Freezing one spin at a time: a lower bound for a 12-site piece of the triangular lattice in the Hubbard model

The sites, with one orbital each, lie on a triangular grid:

 1   2
   3       4   5
 6   7   8   9
  10  11  12

The 20 nearest-neighbour bonds are 1–2–3, 4–5, 6–7–8–9, 10–11–12, 1–3, 3–6, 3–7, 4–8, 4–9, 5–9, 6–10, 7–10, 7–11, 8–11, 8–12 and 9–12. The Hamiltonian is H = −t Σ hᵢⱼ + U Σ nᵢ↑nᵢ↓, where hᵢⱼ = Σσ (c†ᵢσ cⱼσ + h.c.) hops along a bond. Here t = −1 and U = 1, so energies are in units of |t|.

We bound E₀, the lowest energy of this finite lattice model with 10 electrons, from below using only 12×12 matrices.

Bounds are rounded outwards (lower ones down, upper ones up), unless marked “about”. Gaps and percentages come from the printed numbers.

The one-electron levels are −2.146, −1.932, −1.638, −1.277, −1, −0.826, −0.260, −0.152, 0.958, 1.823, 2.710 and 3.740, so 10 free electrons close a shell below a gap of 0.174. Minimizing the one-body part and the interaction separately gives about −15.99. From above, the best determinant found, with Sᶻ = 1, gives −13.858 and a Lanczos vector of spin 1 over 627,264 determinants gives E₀ ≤ −13.996, a correlation energy of 0.138.

Every multiplet has a state with five electrons of each spin. Write H = H↑ + H↓, where H↑ has the up spins' one-body terms and half of the interaction. The down electrons don't move in H↑ (a Falicov–Kimball model), so its minimum is found by freezing them on five sites, raising those by 0.5, and filling the lowest five levels. H↓ has the same minimum. There are 792 patterns, in 582 symmetry classes, and all were bounded in interval arithmetic in 0.03 s. These are the lowest eight and the highest two. A bond is cut if just one of its ends holds a frozen electron.

frozen on | equivalent patterns | bonds cut | moving electrons there | energy ≥
{4, 5, 6, 10, 12} | 1 | 10 | 1.18 | −7.3174
{4, 5, 10, 11, 12} | 1 | 9 | 1.24 | −7.2907
{5, 6, 7, 10, 12} | 1 | 10 | 1.22 | −7.2875
{5, 6, 10, 11, 12} | 1 | 9 | 1.26 | −7.2865
{5, 6, 8, 10, 12} | 1 | 12 | 1.26 | −7.2825
{4, 5, 6, 7, 10} | 1 | 8 | 1.21 | −7.2808
{4, 5, 7, 10, 12} | 1 | 12 | 1.25 | −7.2807
{5, 8, 10, 11, 12} | 1 | 9 | 1.28 | −7.2702
{1, 3, 7, 9, 11} | 2 | 13 | 1.90 | −6.8961
{1, 3, 7, 8, 9} | 2 | 12 | 1.94 | −6.8861

With {4, 5, 6, 10, 12} frozen, the filled levels are −2.048, −1.762, −1.440, −1.068 and −1, and the next is −0.485. Before rounding, the filled levels add up to the table's first energy, so E₀ ≥ 2×(−7.3174) = −14.6348. That closes 68% of the distance from −15.99 to the upper bound and leaves 463% of the correlation energy.

Nothing yet makes the frozen and the moving electrons share one density, as the two spins do at Sᶻ = 0 in any multiplet. Adding Σ wᵢ(nᵢ↑ − nᵢ↓) to H↑ and subtracting it from H↓ leaves H unchanged, and keeps the halves mirror images. A moving electron now pays wᵢ and a frozen one −wᵢ. The table gives mean densities per spin and site for the pattern above, each rounded on its own, and tuned values of w, with w₁ = 0.

equivalent sites | frozen | moving | trial state | w
1, 2 | 0 | 0.58 | 0.33 | 0
3 | 0 | 0.54 | 0.49 | 0.05
4 | 1 | 0.29 | 0.43 | −0.01
5 | 1 | 0.10 | 0.35 | −0.08
6 | 1 | 0.30 | 0.41 | 0.01
7 | 0 | 0.47 | 0.50 | 0.07
8 | 0 | 0.52 | 0.45 | 0.02
9 | 0 | 0.62 | 0.51 | 0.08
10 | 1 | 0.20 | 0.36 | −0.04
11 | 0 | 0.51 | 0.45 | 0.03
12 | 1 | 0.29 | 0.37 | −0.02

lowest patterns now | bonds cut | filled levels' sum ≥ | Σw over the pattern | energy ≥
{4, 6, 7, 9, 11} | 13 | −6.9563 | 0.18 | −7.1363
{4, 6, 7, 9, 10} | 10 | −7.0246 | 0.11 | −7.1346
{4, 5, 6, 7, 9} | 9 | −7.0641 | 0.07 | −7.1341
{1, 2, 7, 9, 11} | 13 | −6.9531 | 0.18 | −7.1331
{1, 2, 8, 9, 11} | 11 | −7.0027 | 0.13 | −7.1327
{3, 4, 6, 7, 9} | 11 | −6.9321 | 0.2 | −7.1321

So E₀ ≥ 2×(−7.1363) = −14.2726, and the gap shrinks by 57%, to 200% of the correlation energy. For other U and electron numbers N the same steps give:

U | N | a lowest pattern at w = 0 | bonds cut | E₀ ≥ | with tuned w | E₀ ≤ (determinant)
−4 | 10 | {3, 4, 7, 9, 10} | 13 | −29.119 | −28.770 | −26.670
0.5 | 10 | {4, 5, 6, 10, 12} | 10 | −15.267 | −15.015 | −14.872
2 | 10 | {4, 5, 6, 10, 12} | 10 | −13.602 | −13.119 | −11.963
4 | 10 | {1, 2, 6, 10, 12} | 9 | −12.368 | −11.747 | −9.143
8 | 10 | {1, 2, 4, 5, 10} | 8 | −11.370 | −10.665 | −7.022
16 | 10 | {1, 2, 3, 4, 5} | 5 | −10.767 | −10.020 | −6.556
1 | 4 | {1, 2} | 2 | −8.132 | −7.819 | −7.696
1 | 6 | {1, 2, 4} | 5 | −11.223 | −10.727 | −10.531
1 | 8 | {1, 2, 5, 10} | 7 | −13.530 | −12.792 | −12.498
1 | 12 | {5, 6, 8, 10, 11, 12} | 10 | −15.167 | −14.894 | −14.588
1 | 14 | {1, 3, 5, 6, 8, 10, 11} | 13 | −14.560 | −14.436 | −14.057
1 | 16 | {1, 2, 3, 4, 5, 6, 11, 12} | 11 | −13.330 | −13.290 | −13.123